Two spinless fermions in a tilted box with two barriers, in one dimension

Two spinless fermions (ħ = m = 1) move in the continuum between hard walls at x = ±4, in the potential v(x) = 0.5χ[−1.75, −1.25] + 0.5x + 4χ[1.25, 1.75], where χ is 1 on its interval and 0 elsewhere. They have the Rydberg-dressed repulsion w(r) = 1/[1 + r⁶]. E is the lowest level, and E′ the second level.

Bounds, including those on one-particle levels, are rounded outwards (lower ones down, upper ones up). Tabulated gaps come from the printed numbers.

The lowest one-particle levels are:
orbital | free wavenumber | energy to first order in v | certified at least
1 | (1/8)π | 0.077 + 0.388 | −0.787
2 | (1/4)π | 0.308 + 0.475 | 0.125
3 | (3/8)π | 0.694 + 0.036 | 0.946
4 | (1/2)π | 1.234 + 0.281 | 1.866
5 | (5/8)π | 1.928 + 0.501 | 2.126
Dropping w gives E ≥ −0.787 + 0.125 = −0.662.

A preliminary trial state gives E ≤ −0.53. Bazley's inequality w ≥ P[P(w + c)⁻¹P]⁻¹P − c holds for any projection P and shift c > 0. If P keeps the orbital products with energy under the cutoff −0.53 + c, all others stay at or above −0.53, and a finite matrix gives the bound. For the orbitals (1,2) alone, ⟨w⟩ ≈ 0.292 − 0.141 ≈ 0.151 would become 1/0.6177 − 1.5 ≈ 0.119 at c = 1.5. The cutoff 0.97 keeps (1,2) and (1,3), where 1/(w + 1.5) ≈ [[0.618, −0.035], [−0.035, 0.602]]. From unrounded entries and orbital energies, H becomes [[−0.537, 0.095], [0.095, 0.328]], which gives −0.548. The best trial state's main configurations in the first eight orbitals have these uncertified weights.
orbitals | energy | in that matrix's lowest state | in the best trial state
(1,2) | −0.787 + 0.125 = −0.662 | 0.9882 | 0.9813
(1,3) | −0.787 + 0.946 = 0.159 | 0.0118 | 0.0140
(2,3) | 0.125 + 0.946 = 1.071 | left out | 0.0028
(2,4) | 0.125 + 1.866 = 1.991 | left out | 0.0005
(3,4) | 0.946 + 1.866 = 2.812 | left out | 0.0003
(2,5) | 0.125 + 2.126 = 2.251 | left out | 0.0002
(3,5) | 0.946 + 2.126 = 3.072 | left out | 0.0002
all others | – | under 0.0005 | 0.0007

Rayleigh–Ritz gives upper bounds, and gaps are relative to w's effect, 0.124.
c | cutoff | states | lower | upper | gap | time
1.5 | 0.97 | 2 | −0.548 | −0.525 | 19% | 30 ms
3 | 2.47 | 7 | −0.5407 | −0.5332 | 6.0% | 30 ms
10 | 9.47 | 37 | −0.53806 | −0.53787 | 0.15% | 30 ms
30 | 29.47 | 131 | −0.537995 | −0.537966 | 0.023% | 40 ms
So −0.537995 ≤ E ≤ −0.537966. Even without w, the enclosures of the orbital energies would leave a gap of 1.2×10⁻⁵. The trial state has ⟨w⟩ ≈ 0.101 and largest natural occupations 0.999, 0.999, 0.001, 0.001.

The same method encloses the other states.
state | bound without w | main orbitals and weight | lower | upper | minus E
second level | 0.159 | (1,3), 96% | 0.345902 | 0.345982 | [0.883868, 0.883977]
third level | 1.071 | (1,4), 83% | 1.17157 | 1.17175 | [1.709536, 1.709745]

Other repulsions give:
w | E | E′ − E
0.1/[1 + r⁶] | [−0.64678, −0.64676] | [0.82745, 0.82752]
0.25/[1 + r⁶] | [−0.62574, −0.62572] | [0.83648, 0.83656]
0.5/[1 + r⁶] | [−0.59350, −0.59347] | [0.85210, 0.85219]
1.5/[1 + r⁶] | [−0.49207, −0.49202] | [0.91425, 0.91442]